Anisotropic chiral Rabi model with a Stark term: third level of a sector

A doublet (σz = ±1, σ₊ = σ₋† = |↑⟩⟨↓|) couples to untruncated oscillators a and b. In units of a's quantum,
H = a†a + b†b + 2.5σz + 0.25σz a†a + 0.8(aσ₊ + a†σ₋) + 0.4(b†σ₊ + bσ₋).
Enclose the third-lowest eigenvalue E among the states that H connects to |0,0,↓⟩ (no quanta in a, none in b).

Bounds are rounded outwards (lower ones down, upper ones up). Gaps and percentage errors come from the printed numbers.

aσ₊ annihilates |0,0,↓⟩, and b†σ₊ and a†σ₋ alternately generate |0,0,↓⟩, |0,1,↑⟩, |1,1,↓⟩, |1,2,↑⟩, |2,2,↓⟩, …. In this chain d(n) = ⟨n|H|n⟩ and β(n) = ⟨n−1|H|n⟩², counting sites from 0.
|j,j,↓⟩: d(2j) = j + j − 2.5 − 0.25j = 1.75j − 2.5, β(2j) = 0.64j.
|j,j+1,↑⟩: d(2j+1) = j + (j+1) + 2.5 + 0.25j = 2.25j + 3.5, β(2j+1) = 0.16(j+1).
Thus d = −2.5, 3.5, −0.75, 5.75, 1, 8, 2.75, 10.25, … and β = 0, 0.16, 0.64, 0.32, 1.28, 0.48, 1.92, 0.64, ….

For any weight q > 0, a link can lower the energy by at most qψ(n)² + (β/q)ψ(n−1)², by a completed square. So H ≥ diag R, with R(n) = d(n) − q(n) − β(n+1)/q(n+1) and q(0) = 0. For the tail, q(2j) = 0.64j and q(2j+1) = 2(j+1) give
R(2j) = 1.75j − 2.5 − 0.64j − 0.08 = 1.11j − 2.58,
R(2j+1) = 2.25j + 3.5 − 2(j+1) − 1 = 0.25j + 0.5.
Beyond site 7, R(n) ≥ R(9) = 1.5 ≥ x = 0.68, so there the pivots of H − x, eliminated inwards by p(n) = d(n) − x − β(n+1)/p(n+1), are at least q(n). From q(8) = 2.56, rounding down:
p(7): 9.57 − 2.56/2.56 → 8.57
p(6): 2.07 − 0.64/8.57 → 1.995
p(5): 7.32 − 1.92/1.995 → 6.357
p(4): 0.32 − 0.48/6.357 → 0.244
p(3): 5.07 − 1.28/0.244 → −0.176
p(2): −1.43 + 0.32/0.176 → 0.388
p(1): 2.82 − 0.64/0.388 → 1.17
p(0): −3.18 − 0.16/1.17 → −3.317
With two negative pivots, Sylvester's law of inertia allows at most two levels below x, so E ≥ 0.68.

Cutting the chain after site 7 can only raise each level (Ritz). At x = 0.682, rounding up:
p(7): 9.568 → 9.568
p(6): 2.068 − 0.64/9.568 → 2.002
p(5): 7.318 − 1.92/2.002 → 6.359
p(4): 0.318 − 0.48/6.359 → 0.243
p(3): 5.068 − 1.28/0.243 → −0.199
p(2): −1.432 + 0.32/0.199 → 0.177
p(1): 2.818 − 0.64/0.177 → −0.797
p(0): −3.182 + 0.16/0.797 → −2.981
Three are negative, so E < 0.682.

Likewise, with more digits and enough sites to converge, for levels 1 to 4:
level | uncoupled | lower | upper
1 | −2.5 | −2.5283 | −2.5282
2 | −0.75 | −0.9440 | −0.9439
3 | 1 | 0.6812 | 0.6813
4 | 2.75 | 2.3316 | 2.3317
Levels 1 and 2 stay at least 1.58 apart.

Levels 2 to 4 have the mean spacing D ≈ 1.64. Each row is a separate certificate, whose pivots keep more digits than the worked ones.
last site kept | lower (pivots) | upper (chain cut there) | gap/D | time
2 | −0.36 (tail) | 3.68 | 2.5 | 3 ms
3 | −0.36 (tail) | 3.67 | 2.5 | 2 ms
4 | 0.676 | 0.753 | 0.047 | 3 ms
6 | 0.68120 | 0.68162 | 2.6e-4 | 4 ms
7 | 0.681235 | 0.681278 | 2.6e-5 | 5 ms
9 | 0.681249696 | 0.681249746 | 3.0e-8 | 3 ms
(tail): set by the least R further out.

The uncertified eigenvector's largest weights are 93.5% on |2,2,↓⟩ and 4.3% on |1,2,↑⟩, with ⟨a†a⟩ ≈ 1.96, ⟨b†b⟩ ≈ 2.01 and ⟨σz⟩ ≈ −0.890. Second-order perturbation theory about site 4 gives 1 − 1.28/4.75 − 0.48/7 ≈ 0.662, which is too low by 1.2% of D.